Bounds from concavity in the Hubbard model on a chain with pentagons and four sites per cell at n = 1

Spin-½ electrons move on an infinite one-dimensional lattice with sites A, B, C and D in each cell. Each cell's bonds, with the far end's cell offset in brackets, are of four types:
  α: A–C, A–C(1)
  β: A–D
  γ: B–C
  δ: B–B(1)
Coordination numbers are 3 for A, B and C, and 1 for D.

  H = −Σ_bonds t T_ij + Σ_sites U d_i,

with T_ij = Σ_σ (c†_iσ c_jσ + h.c.), n_i = n_i↑ + n_i↓ and d_i = n_i↑ n_i↓. Here t = 1 and U = 2. There is n = 1 electron per site, and e is the ground-state energy per site. What do energy bounds at other values of U prove about w = ⟨∂H/∂U⟩ per site, in any ground state at U = 2?

Bounds on e and w are rounded outwards (lower ones down, upper ones up). Gaps come from the printed numbers.

Here w = 0.25⟨d_i on A⟩ + 0.25⟨d_i on B⟩ + 0.25⟨d_i on C⟩ + 0.25⟨d_i on D⟩, averaged over equivalent terms. The ground state at U = 2 is a trial state at any other U, so e(U) ≤ e(2) + (U − 2)w. A lower bound at a larger U therefore limits w from below, and one at a smaller U from above.

Lower bounds come from Anderson's argument. In a symmetry-averaged state equivalent terms have equal means, so one cell of H − μ Σ n_i has the same mean as any cluster operator h with the same total coefficient for each type of term. That mean is at least the lowest level of h over all particle numbers, or the sum of these if several clusters share h. The coefficients are optimized on the sites A0 B0 C0 D0 (I) and B0 B1 C1 B2 (II), and then on A0 A1 B1 C1 D1 A2 B2 C2, there with T_ij and S_i·S_j allowed on further pairs (S_i the spin at i), in 7 s a point. Sites are named by position, so B1 is site B of cell 1. Upper bounds are from matrix-product states of bond dimension up to 56. The gap between the two is given relative to the energy that the upper bound gains over uncorrelated sites, filled at random so as to minimize just the on-site terms. These have energy 0.

At U = 2, with sites numbered from 1 as listed, the coefficients on four sites, at μ = 1, round to
  h on I = −2 T_13 − T_14 − 0.51 T_23 + 2 d_1 − 0.46 d_2 + 2 d_3 + 2 d_4 − n_1 + 0.23 n_2 − n_3 − n_4.
  h on II = −0.49 T_23 − (T_12 + T_24)/2 + 2.46 d_2 − 1.23 n_2.
With 0, 1, 2, … electrons the lowest levels are about 0.00, −3.27, −5.85, −6.592, −6.593, −6.592, −5.85, −3.27, 0.00 on I; 0.00, −1.67, −2.442, −2.442, −2.442, −2.442, −2.442, −1.67, 0.00 on II. The proved minima give e ≥ [−6.5932 − 2.4422 + 1 × 4]/4 ≥ −1.259.

At U = 4, the coefficients on four sites, at μ = 2, round to
  h on I = −2 T_13 − T_14 − 0.6 T_23 + 4 d_1 − 0.3 d_2 + 4.05 d_3 + 4 d_4 − 2 n_1 + 0.15 n_2 − 2.02 n_3 − 2 n_4.
  h on II = −0.4 T_23 − (T_12 + T_24)/2 + 0.41(d_1 + d_4)/2 + 3.89 d_2 − 0.05 d_3 − 0.2(n_1 + n_4)/2 − 1.95 n_2 + 0.02 n_3.
The levels are about 0.00, −4.28, −7.41, −8.871, −8.872, −8.871, −7.41, −4.27, 0.01 on I; 0.00, −2.25, −2.94, −3.003, −3.005, −3.010, −2.94, −2.25, −0.01 on II. The proved minima give e ≥ [−8.8717 − 3.0099 + 2 × 4]/4 ≥ −0.971. A separate certificate, not shown, has less rounded coefficients, and its own minima over all particle numbers give −0.970.

The table's other lower bounds, including all those on 8 sites, come from separate certificates that are not shown. Unless stated otherwise, what follows uses the better lower bound in each row.
U | lower bound, 4 sites | lower bound, 8 sites | upper bound | gap
0 | −1.683 | −1.501 | – | –
0.5 | −1.563 | −1.377 | – | –
1 | −1.453 | −1.263 | −1.114 | 13%
1.5 | −1.351 | −1.156 | – | –
2 | −1.259 | −1.062 | −0.916 | 16%
3 | −1.101 | −0.906 | – | –
4 | −0.970 | −0.780 | −0.629 | 24%
6 | −0.767 | −0.598 | – | –
8 | −0.623 | −0.478 | – | –

The chords from U = 2 are:
  to 0: w ≤ (−0.916 + 1.501)/2 ≤ 0.293
  to 0.5: w ≤ (−0.916 + 1.377)/1.5 ≤ 0.308
  to 1: w ≤ (−0.916 + 1.263) ≤ 0.347
  to 1.5: w ≤ (−0.916 + 1.156)/0.5 ≤ 0.480
  to 3: w ≥ (−0.906 + 0.916) ≥ 0.010
  to 4: w ≥ (−0.780 + 0.916)/2 ≥ 0.068
  to 6: w ≥ (−0.598 + 0.916)/4 ≥ 0.079
  to 8: w ≥ (−0.478 + 0.916)/6 ≥ 0.073
So 0.079 ≤ w ≤ 0.293, from U = 6 and 0. The trial state has 0.180 (uncertified). With four sites the range is 0.048 to 0.384. The short chord to 3 is not the best, and over so small a step the gap 0.146 amounts to 0.15 in w.

At U = 1 the best chords go to 4 and 0: w ≥ (−0.780 + 1.114)/3 ≥ 0.111 and w ≤ (−1.114 + 1.501) ≤ 0.387, against 0.217 in the trial state.
At U = 4 the best chords go to 8 and 1.5: w ≥ (−0.478 + 0.629)/4 ≥ 0.037 and w ≤ (−0.629 + 1.156)/2.5 ≤ 0.211, against 0.110 in the trial state.
These two ranges overlap, so they do not prove that w changes at all. Concavity also fills in the table: e(2.5) is at least the average of −1.062 and −0.906, so at least −0.984, and at most −0.916 + 0.5 × (0.293) ≤ −0.769.